A one-dimensional cluster A₂B₂ with contact forces

The real line holds two bosons A of mass 1 and two bosons B of mass 5. H = Σpᵢ²/2mᵢ + Σgᵢⱼδ(xᵢ − xⱼ) over six pairs (ħ = 1), where g(AA) = −1, g(AB) = −4 and g(BB) = 2. Is A₂B₂ stable, and where is the bottom E of its spectrum?

Decimal bounds, including those on the margin of stability, are rounded outwards (lower ones down, upper ones up). Percentages come from the printed bounds.

A pair of reduced mass μ has the cusp exp(−κ|x|), with κ = −μg: κ(AA) = 1 × 1/2 = 1/2, κ(AB) = 4 × 5/6 = 10/3 and κ(BB) = −2 × 5/2 = −5. So A₂ is bound at −½ × 1/2 × 1 = −1/4 and AB is bound at −½ × 10/3 × 4 = −20/3.

Hall–Post: the internal kinetic energy is the sum of the pairs' relative ones with weights (mᵢ + mⱼ)/12, and each weight divides that pair's energy. Dropping the BB repulsion leaves E ≥ −(1/4)/(1/6) − 4 × (20/3)/(1/2) = −329/6 ≥ −54.8334.

Barta: E is at least the least Hψ/ψ of any positive ψ. The product ψ of the six cusps cancels every δ, and decays in each gap at the rate a = Σκ of the pairs spanning it. With vᵢ = −∂ᵢ ln ψ/mᵢ, the four orderings up to reflection have
ordering | a | v | Hψ/ψ = −Σ½mv² | probability, rounded to sum to 1
AABB | 43/6, 40/3, 5/3 | −43/6, −37/6, 7/3, 1/3 | −1849/72 − 1369/72 − 245/18 − 5/18 = −703/12 | 0.0474
ABAB | 43/6, 13/6, 5/3 | −43/6, 1, 1/2, 1/3 | −1849/72 − 5/2 − 1/8 − 5/18 = −343/12 | 0.2917
ABBA | 43/6, 13/6, 43/6 | −43/6, 1, −1, 43/6 | −1849/72 − 5/2 − 5/2 − 1849/72 = −2029/36 | 0.0339
BAAB | 5/3, 13/6, 5/3 | −1/3, −1/2, 1/2, 1/3 | −5/18 − 1/8 − 1/8 − 5/18 = −29/36 | 0.6270
The least value, in AABB, proves E ≥ −703/12 ≥ −58.5834. The probabilities go as 1/Πa, halved for ABBA and BAAB with no separate mirror image, and averaging with their unrounded values gives E ≤ −13.5292.

The v need not be a gradient. Squaring ∂ᵢ + mᵢvᵢ proves E ≥ −max Σ½mv² whenever the separation speeds of two neighbours, before and after their exchange, add up to at least −2g: 2 for AA, 8 for AB and −4 for BB. The optimum rounds to this, with v reversed and negated in mirror images.
ordering | v | Σ½mv²
AABB | −5.52, −4.52, 2, 0 | 35.4504
ABAB | −6.72, −0.87, 0.61, 2.09 | 35.57775
ABBA | −5.52, 1, −1, 5.52 | 35.4704
BAAB | −2.65, −0.5, 0.5, 2.65 | 35.3625
In AABB, for instance, AA has 2 × 1 = 2, AB has 6.52 + 1.48 = 8 with ABAB and BB has 2 × (−2) = −4. Hence E ≥ −35.57775.

For an upper bound, let the rate in a gap depend freely on the two groups that it separates: a = 6.4 for A–AB₂, 6.8 for B–A₂B, 12 for A₂–B₂ and 7 for AB–AB.
ordering | probability, rounded to sum to 1 | v | Σ½mv² | contacts Σga
AABB | 0.2257 | −6.4, −5.6, 1.04, 1.36 | 43.49 | −6.4 − 48 + 13.6 = −40.8
ABAB | 0.3868 | −6.4, −0.12, 0.2, 1.36 | 25.16 | −25.6 − 28 − 27.2 = −80.8
ABBA | 0.2055 | −6.4, −0.12, 0.12, 6.4 | 41.03 | −25.6 + 14 − 25.6 = −37.2
BAAB | 0.1820 | −1.36, −0.2, 0.2, 1.36 | 9.288 | −27.2 − 7 − 27.2 = −61.4
The unrounded entries give E ≤ −29.6148, and sums of 3, 8 and 24 such functions, with identical particles told apart and then symmetrized, give −30.6384, −31.1039 and −31.1745 (1.3 s).

Against E ≤ −31.1745, relative gaps are 76% for Hall–Post, 88% for Barta and 14% for the unrounded v, whose bound is −35.4880 (10 ms). Dropping the BB repulsion lowers that to −39.329. Uncertified, the optimum's multipliers (and the trial state) give probability 0.303 (0.388) to ABAB, 0.334 (0.256) to AABB and 0.287 (0.216) to ABBA, the trial state's three likeliest orderings, while ⟨δ⟩ is 2.90 (2.81) for AA, 4.27 (4.03) for AB and 0.16 (2.43) for BB.

The same bound on the fragments gives thresholds of at least −16.0577 for A + AB₂, at least −15.2939 for B + A₂B, −40/3 for AB + AB and −1/4 for A₂ + B₂. So A₂B₂ is stable, by at least 15.1168, or about 48% of |E|.